Weighted clusters for a compass–Γ-type model on a six-coordinated trigonal net, K = (1, 1), Γ = 0.5

Spins 1/2 with Pauli matrices σ = (X, Y, Z) sit on an infinite six-coordinated trigonal net. Its 3D cell has three sites (A1 to A3), and A2(1,0,−1) is A2 shifted by (1,0,−1) cells. Each cell's nine bonds form two symmetry classes:
class 1, K₁ = 1: x-bonds A1–A2(1,0,−1), A1–A3(1,0,1), A2–A3 (making chains)
class 2, K₂ = 1: y-bonds A1–A2, A1–A2(0,−1,0), A1–A3, A1–A3(1,1,0), A2–A3(0,1,1), A2–A3(1,1,1) (making a connected net)
H = Σ K σᵞᵢσᵞⱼ + Γ Σ (σᵅᵢσᵝⱼ + σᵝᵢσᵅⱼ) counts each bond once, with Γ = 0.5. Here γ is the bond's own axis, and α and β are the other two. Bound the ground-state energy per site, e.

Bounds are rounded outwards (lower ones down, upper ones up). Gaps and percentages come from the printed numbers.

Let k₁, k₂ be the means of ⟨σᵞσᵞ⟩ over each class and g₁, g₂ those of ⟨σᵅσᵝ + σᵝσᵅ⟩ over each class. Then e = k₁ + 2k₂ + 0.5 g₁ + g₂. One bond is diagonal in Bell states, with levels −1, −1, 0, 2. Term by term, e ≥ −3 × 1 = −3.0000.

Any state bounds e from above. These repeat a unit along the given cell vectors, perhaps with commuting or disjoint gates on top, so that interval arithmetic can evaluate them on the infinite lattice.
optimized unit | repeated by | e ≤
six unentangled spins | (1,0,0) (0,1,0) (0,0,2) | −2.1374
six spins with 18 commuting gates exp(−iθSᶻSᶻ), one a bond, in local axes | (1,0,0) (0,1,0) (0,0,2) | −2.1722
one 12-site cluster | (1,2,0) (1,0,0) (0,0,2) | −2.1553
one 12-site cluster joined by four 3-site gates | (1,2,0) (1,0,0) (0,0,2) | −2.1675

For Anderson's cluster bound, spread one cell's total couplings, 3 for k₁, 6 for k₂, 1.5 for g₁ and 3 for g₂, over the matching terms in a cluster, to make an operator W. Averaged over its symmetry copies, ⟨W⟩ = 3e in the ground state, so e ≥ λ/3 for its lowest eigenvalue λ. The weights can be tuned, and other terms added with weights that cancel over equivalent places, since neither changes that average. These are five of 38 clusters tried with tuned weights, each the best trade-off of bound and simplicity in its size range, except IV, picked as a weaker contrast:
I, a class-2 bond with three of its nine neighbours: A1, A2, A3, A3(1,1,1), A1(0,1,0)
II, a triangle with four of its twelve neighbours: A1, A2, A3, A2(0,−1,−1), A3(1,1,1), A1(0,1,0), A1(−1,−1,0)
III, a class-1 bond with six of its nine neighbours: A1, A2(1,0,−1), A3, A3(2,1,0), A2, A1(1,1,−1), A2(0,−1,0), A1(1,0,−1)
IV, a hexagon with two of its 18 neighbours: A1, A3, A1(−1,−1,0), A3(0,−1,1), A1(0,−1,1), A3(1,0,1), A2(0,−1,0), A2(−1,−2,0)
V, a triangle with eight of its twelve neighbours: A1, A2, A3, A2(0,−1,−1), A3(1,1,1), A1(0,1,0), A1(−1,−1,0), A3(0,1,1), A2(−1,−1,−1), A1(−1,0,1), A1(−1,0,−1)

The table has certified lower bounds on e, with the number of free weights in brackets. The gap is from a row's best bound to the best trial state's energy, relative to that energy's magnitude, 2.1722.
cluster | sites | bonds by class | equal weights | tuned weights | added pair terms | added four-site terms | gap | seconds
I | 5 | 2+4 | −2.3118 | −2.2888 (8) | −2.2407 (43) | none free | 3.2% | 0.3
II | 7 | 3+6 | −2.2937 | −2.2471 (6) | −2.2259 (30) | not run | 2.5% | 0.4
III | 8 | 3+6 | −2.3065 | −2.2660 (6) | −2.2220 (36) | not run | 2.3% | 1
IV | 8 | 2+8 | −2.3591 | −2.3584 (8) | −2.2952 (43) | not run | 5.7% | 2
V | 11 | 5+10 | −2.2788 | −2.2196 (12) | not run | not run | 2.2% | 6
On V, tuned weights close 56% of the gap from −2.2788. The 7 sites of II beat the 8 of IV by 0.0693.

Number the sites of V from 1 to 11. Each row's terms share its weight evenly.
for | terms | equal weight | mean in a ground state of that W | tuned weight
k₁ | 2–3 | 0.6 | −0.108 | 1.31
k₁ | 2–10, 3–11 | 1.2 | −0.173 | 0.74
k₁ | 4–7, 5–6 | 1.2 | −0.397 | 0.95
k₂ | 1–2, 1–3 | 1.2 | −0.928 | 0.61
k₂ | 2–5, 3–4 | 1.2 | −0.827 | 2.48
k₂ | 2–6, 3–7 | 1.2 | −0.827 | 2.47
k₂ | 2–8, 3–9 | 1.2 | −0.918 | 0.27
k₂ | 8–10, 9–11 | 1.2 | −0.883 | 0.17
g₁ | 2–3 | 0.3 | −0.430 | 0.76
g₁ | 2–10, 3–11 | 0.6 | −0.519 | 0.02
g₁ | 4–7, 5–6 | 0.6 | −0.353 | 0.72
g₂ | 1–2, 1–3 | 0.6 | −0.041 | 0.47
g₂ | 2–5, 3–4 | 0.6 | −0.058 | 1.1
g₂ | 2–6, 3–7 | 0.6 | −0.058 | 1.1
g₂ | 2–8, 3–9 | 0.6 | −0.063 | 0.17
g₂ | 8–10, 9–11 | 0.6 | −0.072 | 0.16
Equal weights let k₁ be −0.397 on 4–7 but −0.108 on the equivalent 2–3. Tuning gives these two terms the weights 0.48 and 1.3, and both means become −0.196 in a mixture of the tuned W's lowest states. With these rounded weights, interval Cholesky factorization proves W ≥ −6.6589, so e ≥ −2.2197. The table's −2.2196 comes from a separate certificate, with the weights tuned to seven decimals.

The best lower bound is the table's entry for V with tuned weights, whose certificate isn't printed. So −2.2196 ≤ e ≤ −2.1722, which is 0.0348 to 0.0822 below the unentangled state's −2.1374. Diagonalizing 12 sites with periods (2,0,0) (1,2,0) (0,0,1) gives an uncertified −1.2203, which the upper bound rules out for the infinite lattice.
uncertified mean | optimum of cluster V | best trial state | difference × coefficient in e
k₁ | −0.1962 | −0.0862 | 0.1100
k₂ | −0.8791 | −0.9180 | −0.0778
g₁ | −0.3972 | −0.4274 | −0.0151
g₂ | −0.0665 | −0.0365 | 0.0300
The last column adds up to 0.0471, which differs from cluster V's gap of 0.0474 owing to rounding.

Retuning cluster II, without added terms, at other values of Γ gives these bounds, beside its uncertified means:
Γ | e ≥ | k₁ | k₂ | g₁ | g₂
−0.1 | −2.1395 | −0.29 | −0.92 | 0.07 | 0.01
0.1 | −2.1395 | −0.29 | −0.92 | −0.07 | −0.01
0.3 | −2.1741 | −0.28 | −0.91 | −0.20 | −0.03
0.7 | −2.3662 | −0.24 | −0.81 | −0.48 | −0.12
0.9 | −2.5486 | −0.11 | −0.70 | −0.68 | −0.23
1.3 | −3.2808 | 0.41 | −0.30 | −1.13 | −0.62
Used as a trial state at another Γ, the original ground state has energy e + (g₁ + 2g₂)(Γ − 0.5), which can't be below that row's bound. Since e ≤ −2.1722, Γ = 0.9 gives g₁ + 2g₂ ≥ (−2.5486 + 2.1722)/0.4 ≥ −0.941 and Γ = 0.1 gives g₁ + 2g₂ ≤ (−2.1395 + 2.1722)/(−0.4) ≤ −0.081.